Shooting with a truncated series for a quadratic-plus-octic potential in three dimensions

(a) A particle in three dimensions has H = −∇² + V with V = 4r⁸ + r²/2 (ħ²/2m = 1). E₀ is its lowest energy. Enclose E₀ with a few terms of a Taylor series.
(b) As in (a), with V = 4r⁸ + 4r².
(c) As in (a), with V = 4r⁸ + 9r².

(a) The ground state has no node, so work among radial states. Here ∇²ψ = ψ″ + 2ψ′/r, with weight r².

Solve (H − E)Pφ = 0 by a series P = Σcₙrⁿ with c₀ = 1, and cut it off, leaving (H − E)Pφ = Rφ. If P > 0 and R ≥ 0, Barta's inequality gives E₀ ≥ E. If R ≤ 0 up to a first zero of P, then Pφ cut off there is a trial state, and E₀ ≤ E.

With E = 5 and φ = e^(−9r²/4), n(n + 1)cₙ = (9n − 19/2)cₙ₋₂ − (79/4)cₙ₋₄ + 4cₙ₋₁₀. So c₂ = (17/2)/6 = 17/12 and c₄ = (901/24 − 79/4)/20 = 427/480. Stopping there,
  P = 427r⁴/480 + 17r²/12 + 1 > 0
  R = 427r¹²/120 + 17r¹⁰/3 + 4r⁸ − 33733r⁶/1920 + 11143r⁴/960 = r⁴(r² − 3/4)²(427r⁴/120 + 2641r²/240 + 11843/640) + 1919r⁶/480 + 7363r⁴/6144 ≥ 0
so E₀ ≥ 5.

With E = 15/2 and φ = e^(−3r²/2), n(n + 1)cₙ = (6n − 21/2)cₙ₋₂ − (17/2)cₙ₋₄ + 4cₙ₋₁₀. So c₂ = (3/2)/6 = 1/4, c₄ = (27/8 − 17/2)/20 = −41/160 and c₆ = (−2091/320 − 17/8)/42 = −2771/13440. Stopping there,
  P(3/2) = 1 + 9/16 − 3321/2560 − 673353/286720 < 0
  −R = 2771r¹⁴/3360 + 41r¹²/40 − r¹⁰ − 154627r⁸/26880 + 49759r⁶/8960 = r⁸(r² − 1)²(2771r²/3360 + 4493/1680) + (3947/1120)r⁶(r² − 5/4)² + 687r⁸/1792 + 843r⁶/17920 ≥ 0 up to r = 3/2
so E₀ ≤ 15/2 = 7.5.

So 5.00 ≤ E₀ ≤ 7.50, a gap of 38% of the zero-point energy. Numerically (uncertified) E₀ ≈ 6.512. On the same scale the lower bound misses it by 23%, and the upper by 15%.

(b) With E = 7 and φ = e^(−9r²/4), n(n + 1)cₙ = (9n − 23/2)cₙ₋₂ − (65/4)cₙ₋₄ + 4cₙ₋₁₀. So c₂ = (13/2)/6 = 13/12 and c₄ = (637/24 − 65/4)/20 = 247/480. Stopping there,
  P = 247r⁴/480 + 13r²/12 + 1 > 0
  R = 247r¹²/120 + 13r¹⁰/3 + 4r⁸ − 3211r⁶/384 + 273r⁴/64 = r⁴(r² − 2/3)²(247r⁴/120 + 637r²/90 + 2457/256) + 33691r⁸/11520 + 66833r⁶/51840 ≥ 0
so E₀ ≥ 7.

With E = 17/2 and φ = e^(−7r²/4), n(n + 1)cₙ = (7n − 12)cₙ₋₂ − (33/4)cₙ₋₄ + 4cₙ₋₁₀. So c₂ = 2/6 = 1/3, c₄ = (16/3 − 33/4)/20 = −7/48 and c₆ = (−35/8 − 11/4)/42 = −19/112. Stopping there,
  P(2) = 1 + 4/3 − 7/3 − 76/7 < 0
  −R = 19r¹⁴/28 + 7r¹²/12 − 4r¹⁰/3 − 2419r⁸/448 + 2805r⁶/448 = r⁸(r² − 4/3)²(19r²/28 + 67/28) + (242/63)r⁶(r² − 5/4)² + r⁶(1045/4032 − 29r²/576) ≥ 0 up to r = 2
so E₀ ≤ 17/2 = 8.5.

So 7.00 ≤ E₀ ≤ 8.50, a gap of 19% of the zero-point energy. Numerically (uncertified) E₀ ≈ 8.080. On the same scale the lower bound misses it by 13%, and the upper by 5.2%.

(c) With E = 19/2 and φ = e^(−5r²/2), n(n + 1)cₙ = (10n − 29/2)cₙ₋₂ − 16cₙ₋₄ + 4cₙ₋₁₀. So c₂ = (11/2)/6 = 11/12 and c₄ = (187/8 − 16)/20 = 59/160. Stopping there,
  P = 59r⁴/160 + 11r²/12 + 1 > 0
  R = 59r¹²/40 + 11r¹⁰/3 + 4r⁸ − 59r⁶/10 + 2027r⁴/960 = r⁴(r² − 1/2)²(59r⁴/40 + 617r²/120 + 2027/240) + 157r⁸/480 + 121r⁶/96 ≥ 0
so E₀ ≥ 19/2 = 9.5.

With E = 21/2 and φ = e^(−r²), n(n + 1)cₙ = (4n − 25/2)cₙ₋₂ + 5cₙ₋₄ + 4cₙ₋₁₀. So c₂ = (−9/2)/6 = −3/4 and c₄ = (−21/8 + 5)/20 = 19/160. Stopping there,
  P(2) = 1 − 3 + 19/10 < 0
  −R = −19r¹²/40 + 3r¹⁰ − 4r⁸ − 19r⁶/32 + 763r⁴/320 = r⁴(r² − 5/4)²[(4 − r²)(19r²/40 + 7/80) + 431/640] + (1/4)r⁴(r² − 111/64)² + 2723r⁴/81920 ≥ 0 up to r = 2
so E₀ ≤ 21/2 = 10.5.

So 9.50 ≤ E₀ ≤ 10.50, a gap of 9.9% of the zero-point energy. Numerically (uncertified) E₀ ≈ 10.096. On the same scale the lower bound misses it by 5.9%, and the upper by 4.0%.